The cost of spin 12 in Mc⁹¹⁺

In atomic units and in the continuum, 24 electrons around a fixed charge 115 have H = Σ (pᵢ²/2 − 115/rᵢ) + Σ 1/rᵢⱼ, with 276 pairs. E is the lowest energy, and E′ the lowest with 24 spins up and 0 down (total spin 12). Bound Δ = E′ − E.

Final and intermediate bounds are rounded outwards (lower ones down, upper ones up), with their coefficients rounded in the safe direction. Percentages come from the printed numbers.

1. Bare shells. Each spin has n² places at −13225/(2n²). Freely filled, the shells hold 2, 8, 14. At spin 12 they hold 1, 4, 9, 10 up. Without repulsion,
E ≥ −(13225/2)·(2 + 8/4 + 14/9) = −330625/9 ≥ −36737,
E′ ≥ −(13225/2)·(1 + 4/4 + 9/9 + 10/16) = −383525/16 ≥ −23971.

2. Screened shells. Let v = δ/(e^(δr) − 1). Lowering the centrifugal 1/r² to v² + δv makes −115v solvable (Eckart), with levels −(115/n − nδ/2)²/2 for all ℓ < n. Once n²δ ≥ 230 a level counts as 0, which is higher. The two fillings give at least
S = −(115 − δ/2)² − 4(115/2 − δ)² − 7(115/3 − 3δ/2)² = −330625/9 + 1380δ − 20δ²;
S′ = −(1/2)(115 − δ/2)² − 2(115/2 − δ)² − (9/2)(115/3 − 3δ/2)² − 5(115/4 − 2δ)² = −383525/16 + 1380δ − 129δ²/4.
A cloud with potential Q(1/r − v) turns p²/2 − 115/r into Q/115 of the screened operator plus 1 − Q/115 of the bare one, and each is filled separately.

3. Onsager's inequality. The kernel (1 − e^(−μr))/r < 1/r is positive definite, and completing its square about a potential u(r)/r with u(0) = 0 gives Σ 1/rᵢⱼ ≥ Σ u(rᵢ)/rᵢ − ½∫(u′² + u″²/μ²)dr − 12μ. For u = Q(1 − rv) the integral term is Q²(δ + δ³/(5μ²))(15 − π²)/36, and (15 − π²)/36 < 1/7. Here and below, the rows show each energy's best Q from a scan of integers, and one other.
Q = 24, μ = 1.4δ: E ≥ (24/115)S − (91/115)·36737 − (576/7 + 576/(35·1.4²) + 24·1.4/2)δ ≥ −36737 + 180.5δ − 4.174δ², at least −34787 for δ = 22.
Q = 27, μ = 1.5δ: E ≥ (27/115)S − (88/115)·36737 − (729/7 + 729/(35·1.5²) + 24·1.5/2)δ ≥ −36737 + 192.6δ − 4.696δ², at least −34764 for δ = 21.
Q = 24, μ = 1.4δ: E′ ≥ (24/115)S′ − (91/115)·23971 − (576/7 + 576/(35·1.4²) + 24·1.4/2)δ ≥ −23971 + 180.5δ − 6.731δ², at least −22763 for δ = 13.
Q = 27, μ = 1.5δ: E′ ≥ (27/115)S′ − (88/115)·23971 − (729/7 + 729/(35·1.5²) + 24·1.5/2)δ ≥ −23971 + 192.6δ − 7.572δ², at least −22747 for δ = 13.

4. Trial states. For this bound, take the fillings 1s² 2p⁶ 2s² 3d¹⁰ 3s² 3p² and 1s¹ 2p³ 2s¹ 3d⁵ 3s¹ 3p³ 4f⁷ 4s¹ 4p², which needn't be the atom's own. Average over determinants and drop exchange. By Newton's theorem each pair repels by at most ⟨1/r⟩ of its later member, so each subshell sees a point charge Z* and can be hydrogenic. Within a nodeless one there is a further factor 1 − C(4n, 2n)/16ⁿ, at most 5/8 for 1s, 0.73 for 2p, 0.78 for 3d and 0.81 for 4f. Some combination of hydrogenic 2p, 3p and 4p is orthogonal to the 2p and 3p already chosen, and serves as 4p with energy at most −Z*²/32; likewise for 2s, 3s, 3p and 4s.
1s²: Z* = 115 − 5/16 = 114.6875, energy −2·114.6875²/2 ≤ −13153
2p⁶: Z* = 115 − 2 − 2.5·0.73 = 111.175, energy −6·111.175²/8 ≤ −9269
2s²: Z* = 115 − 8 − 0.5 = 106.5, energy −2·106.5²/8 ≤ −2835
3d¹⁰: Z* = 115 − 10 − 4.5·0.78 = 101.49, energy −10·101.49²/18 ≤ −5722
3s²: Z* = 115 − 20 − 0.5 = 94.5, energy −2·94.5²/18 ≤ −992
3p²: Z* = 115 − 22 − 0.5 = 92.5, energy −2·92.5²/18 ≤ −950
The sum gives E ≤ −32921.
1s¹ (1↑, 0↓): Z* = 115, energy −115²/2 ≤ −6612
2p³ (3↑, 0↓): Z* = 115 − 1 − 0.73 = 113.27, energy −3·113.27²/8 ≤ −4811
2s¹ (1↑, 0↓): Z* = 115 − 4 = 111, energy −111²/8 ≤ −1540
3d⁵ (5↑, 0↓): Z* = 115 − 5 − 2·0.78 = 108.44, energy −5·108.44²/18 ≤ −3266
3s¹ (1↑, 0↓): Z* = 115 − 10 = 105, energy −105²/18 ≤ −612
3p³ (3↑, 0↓): Z* = 115 − 11 − 1 = 103, energy −3·103²/18 ≤ −1768
4f⁷ (7↑, 0↓): Z* = 115 − 14 − 3·0.81 = 98.57, energy −7·98.57²/32 ≤ −2125
4s¹ (1↑, 0↓): Z* = 115 − 21 = 94, energy −94²/32 ≤ −276
4p² (2↑, 0↓): Z* = 115 − 22 − 0.5 = 92.5, energy −2·92.5²/32 ≤ −534
The sum gives E′ ≤ −21544.

Result: Δ ≥ 32921 − 22747 = 10174 and Δ ≤ 34764 − 21544 = 13220. So the ground state of Mc⁹¹⁺ has spin at most 11. The bare shells already prove this, with Δ ≥ 8950. The interval from 10174 to 13220 is 23.9% as wide as the bare value of Δ, which step 1 puts at 36737 − 23971 = 12766. A numerical mean field gives −33535 and −22019, so Δ ≈ 11516 (uncertified).

Second case. The cost of spin 11 in In²⁵⁺. 24 electrons around a fixed charge 49 have H = Σ (pᵢ²/2 − 49/rᵢ) + Σ 1/rᵢⱼ, with 276 pairs. E is the lowest energy, and E′ the lowest with 23 spins up and 1 down (total spin at least 11).

1. Bare shells. Each spin has n² places at −2401/(2n²). Freely filled, the shells hold 2, 8, 14. At spin 11 they hold 1, 4, 9, 9 up and 1 down. Without repulsion,
E ≥ −(2401/2)·(2 + 8/4 + 14/9) = −60025/9 ≥ −6670,
E′ ≥ −(2401/2)·(2 + 4/4 + 9/9 + 9/16) = −175273/32 ≥ −5478.

2. Screened shells. The two fillings give at least
S = −(49 − δ/2)² − 4(49/2 − δ)² − 7(49/3 − 3δ/2)² = −60025/9 + 588δ − 20δ²;
S′ = −(49 − δ/2)² − 2(49/2 − δ)² − (9/2)(49/3 − 3δ/2)² − (9/2)(49/4 − 2δ)² = −175273/32 + 588δ − 243δ²/8.

3. Onsager's inequality. The kernel (1 − e^(−μr))/r < 1/r is positive definite, and completing its square about a potential u(r)/r with u(0) = 0 gives Σ 1/rᵢⱼ ≥ Σ u(rᵢ)/rᵢ − ½∫(u′² + u″²/μ²)dr − 12μ.
Q = 24, μ = 1.4δ: E ≥ (24/49)S − (25/49)·6670 − (576/7 + 576/(35·1.4²) + 24·1.4/2)δ ≥ −6670 + 180.5δ − 9.796δ², at least −5839 for δ = 9.2.
Q = 27, μ = 1.5δ: E ≥ (27/49)S − (22/49)·6670 − (729/7 + 729/(35·1.5²) + 24·1.5/2)δ ≥ −6670 + 192.6δ − 11.03δ², at least −5830 for δ = 8.7.
Q = 24, μ = 1.4δ: E′ ≥ (24/49)S′ − (25/49)·5478 − (576/7 + 576/(35·1.4²) + 24·1.4/2)δ ≥ −5478 + 180.5δ − 14.88δ², at least −4931 for δ = 6.1.
Q = 27, μ = 1.5δ: E′ ≥ (27/49)S′ − (22/49)·5478 − (729/7 + 729/(35·1.5²) + 24·1.5/2)δ ≥ −5478 + 192.6δ − 16.74δ², at least −4925 for δ = 5.8.

4. Trial states.
1s²: Z* = 49 − 5/16 = 48.6875, energy −2·48.6875²/2 ≤ −2370
2p⁶: Z* = 49 − 2 − 2.5·0.73 = 45.175, energy −6·45.175²/8 ≤ −1530
2s²: Z* = 49 − 8 − 0.5 = 40.5, energy −2·40.5²/8 ≤ −410
3d¹⁰: Z* = 49 − 10 − 4.5·0.78 = 35.49, energy −10·35.49²/18 ≤ −699
3s²: Z* = 49 − 20 − 0.5 = 28.5, energy −2·28.5²/18 ≤ −90
3p²: Z* = 49 − 22 − 0.5 = 26.5, energy −2·26.5²/18 ≤ −78
The sum gives E ≤ −5177.
1s²: Z* = 49 − 5/16 = 48.6875, energy −2·48.6875²/2 ≤ −2370
2p³ (3↑, 0↓): Z* = 49 − 2 − 0.73 = 46.27, energy −3·46.27²/8 ≤ −802
2s¹ (1↑, 0↓): Z* = 49 − 5 = 44, energy −44²/8 = −242
3d⁵ (5↑, 0↓): Z* = 49 − 6 − 2·0.78 = 41.44, energy −5·41.44²/18 ≤ −477
3s¹ (1↑, 0↓): Z* = 49 − 11 = 38, energy −38²/18 ≤ −80
3p³ (3↑, 0↓): Z* = 49 − 12 − 1 = 36, energy −3·36²/18 = −216
4f⁷ (7↑, 0↓): Z* = 49 − 15 − 3·0.81 = 31.57, energy −7·31.57²/32 ≤ −218
4s¹ (1↑, 0↓): Z* = 49 − 22 = 27, energy −27²/32 ≤ −22
4p¹ (1↑, 0↓): Z* = 49 − 23 = 26, energy −26²/32 ≤ −21
The sum gives E′ ≤ −4448.

Result: Δ ≥ 5177 − 4925 = 252 and Δ ≤ 5830 − 4448 = 1382. So the ground state of In²⁵⁺ has spin at most 10. The bare shells alone give Δ ≥ −301, so the proof needs the screening. The interval from 252 to 1382 is 94.8% as wide as the bare value of Δ, which step 1 puts at 6670 − 5478 = 1192. A numerical mean field gives −5382 and −4605, so Δ ≈ 777 (uncertified).